Young-diagram inequalities for an SU(3) strip with four sites, two triangles and one pendant site per cell

For each n ∈ ℤ, the sites aₙ, bₙ, cₙ and dₙ have three states (colours), P swaps two sites, and

H = Σₙ [P(aₙ, bₙ) + P(aₙ, dₙ) + P(dₙ, aₙ₊₁) + P(aₙ, aₙ₊₁) + P(bₙ, cₙ) + P(dₙ, dₙ₊₁)].

Bound the ground-state energy per cell, e, in exact rationals.

Bounds and percentage ranges are rounded outwards (lower ends down, upper ends up), but values after ≈ are rounded to the nearest. The gap and percentages come from the printed bounds.

Averaged over n, let x = ⟨P(aₙ, bₙ)⟩, y = ⟨P(aₙ, dₙ) + P(dₙ, aₙ₊₁)⟩/2, z = ⟨P(aₙ, aₙ₊₁)⟩, u = ⟨P(bₙ, cₙ)⟩ and v = ⟨P(dₙ, dₙ₊₁)⟩, so that e = x + 2y + z + u + v. A block here is two groups of sites, with one coupling inside each and one between them. The sum P(A) of all swaps in a group equals Σ(column − row) over the boxes of its Young diagram, which has at most three rows and is written by row lengths. The swaps across are P(A; B) = P(A ∪ B) − P(A) − P(B), and α⊗β → γ gives the diagrams of A, B and A ∪ B. A block's lowest level, averaged over its images under the lattice's symmetries, is a linear inequality on the means, and a linear program combines these.

Single bonds give x ≥ −1, y ≥ −1, z ≥ −1, u ≥ −1 and v ≥ −1, so e ≥ −1 − 2 − 1 − 1 − 1 = −6. Such blocks of three gain nothing in x, y, z, u and v alone.

Blocks of four sites:
- P(d₁, a₃; a₂, d₂) is least for [11]⊗[2] → [211], at −2 + 1 − 1 = −2, tied with [2]⊗[11] → [211] and [2]⊗[2] → [22], so 2y + z + v ≥ −2 (the last optimum had −4).
Then e = x + (2y + z + v) + u ≥ −1 − 2 − 1 = −4. An optimal point is x = −1, y = −1/3, z = −1/2, u = −1, v = −5/6.

Blocks of five sites:
- P(d₁, b₂, d₂, a₃; a₂) is least for [22]⊗[1] → [221], at −2 − 0 = −2, tied with [31]⊗[1] → [311], so x + 2y + z ≥ −2 (was −13/6).
- P(a₁, d₁, b₂, a₃; a₂) is least for [22]⊗[1] → [221], at −2 − 0 = −2, tied with [31]⊗[1] → [311], so x + y + 2z ≥ −2 (was −7/3).
- P(d₁, a₂, a₃, d₃; d₂) is least for [22]⊗[1] → [221], at −2 − 0 = −2, tied with [31]⊗[1] → [311], so y + v ≥ −1 (was −7/6).
Then e = (1/3)x + (1/3)(x + 2y + z) + (1/3)(x + y + 2z) + (y + v) + u ≥ −1/3 − 2/3 − 2/3 − 1 − 1 = −11/3 ≈ −3.6667. An optimal point is x = −1, y = −1/3, z = −1/3, u = −1, v = −2/3.

Blocks of six sites:
- P(a₁, d₁, b₂, d₂, a₃; a₂) is least for [32]⊗[1] → [321], at 0 − 2 = −2, tied with [41]⊗[1] → [411], so x + 2y + 2z ≥ −2 (was −7/3).
Then e = (1/2)x + (1/2)(x + 2y + 2z) + (y + v) + u ≥ −1/2 − 1 − 1 − 1 = −7/2 = −3.5. An optimal point is x = −1, y = 0, z = −1/2, u = −1, v = −1.

Bring in the uncoupled p = ⟨P(aₙ, cₙ)⟩, which must cancel in the end:
- P(d₁, b₂, c₂, d₂, a₃; a₂) is least for [32]⊗[1] → [321], at 0 − 2 = −2, tied with [41]⊗[1] → [411], so x + 2y + z + p ≥ −2.
- P(a₁, d₁, b₂, c₂, a₃; a₂) is least for [32]⊗[1] → [321], at 0 − 2 = −2, tied with [41]⊗[1] → [411], so x + y + 2z + p ≥ −2.
- 2P(a₁, c₁; b₁) − P(a₁, c₁) is least for [11]⊗[1] → [111], at 2(−3 + 1) − (−1) = −3, tied with [2]⊗[1] → [21], so 2x + 2u − p ≥ −3.
Then e = (1/3)(x + 2y + 2z) + (1/9)(x + 2y + z + p) + (1/9)(x + y + 2z + p) + (2/9)(2x + 2u − p) + (y + v) + (5/9)u ≥ −2/3 − 2/9 − 2/9 − 2/3 − 1 − 5/9 = −10/3 ≈ −3.3333. An optimal point is x = −2/3, y = −1/3, z = −1/3, u = −1, v = −2/3, p = −1/3.

All two-group blocks of up to six among nine consecutive sites (ordered a₁, b₁, c₁, d₁, a₂, …), with 23 unknowns, stay at −10/3. The uncoupled p was picked with hindsight, by trying subsets of the means in this program's certificate.

From above, take products of antisymmetrized blocks. A swap is −1 inside one, and between blocks its mean is the chance of equal colours. Periods of 1, 2 and 3 cells were searched.
- Single sites, repeated every three cells: give colour 1 to a₁, c₁, b₂, d₂, b₃, colour 2 to b₁, d₁, c₂, a₃, c₃ and colour 3 to a₂, d₃. Then x = 0, y = 0, z = 0, u = 0 and v = 0, so e ≤ 0.
- Pairs, repeated every three cells: antisymmetrize b₁c₁ in colours {1, 2}, d₁a₂ in colours {1, 2}, b₂c₂ in colours {1, 3}, a₃d₃ in colours {1, 2} and b₃c₃ in colours {1, 3}; give colour 3 to a₁, d₂. Then x = (0 + 2×1/4)/3 = 1/6, y = (−2×1 + 4×0)/6 = −1/3, z = (2×0 + 1/2)/3 = 1/6, u = −1 and v = (2×0 + 1/2)/3 = 1/6, so e ≤ −7/6 ≈ −1.1667.
- Up to three sites, repeated every two cells: antisymmetrize a₁b₁c₁ in a singlet, d₁a₂d₂ in a singlet and b₂c₂ in colours {1, 2}. Then x = (−1 + 1/3)/2 = −1/3, y = (−2×1 + 2×1/3)/4 = −1/3, z = 1/3, u = −1 and v = (−1 + 1/3)/2 = −1/3, so e ≤ −2.

Numerically, weighted clusters of 9 sites certify e ≥ −3.062 (0.5 s for the best cluster tried), and a matrix-product state of bond dimension 32 certifies e ≤ −2.612 (4 s). The gap between the rational bounds −10/3 and −2 is 1.33, about 29% of the best upper bound's depth below the infinite-temperature energy of 2. By the numerical bounds, the rational lower bound's own error is 20 to 55% of that gap.

The matrix-product state has x = −0.404, y = −0.392, z = −0.121, u = −0.962, v = −0.341 and p = −0.088 (uncertified).

With coupling J on the v bonds, e = x + 2y + z + u + Jv. Leaving out the uncoupled pairs, the inequalities above give:

J | optimal x, y, z, u, v | e ≥
0 to 1 | −1, −1/2, 0, −1, −1/2 | −3 − (1/2)J
1 to 4 | −1, 0, −1/2, −1, −1 | −5/2 − J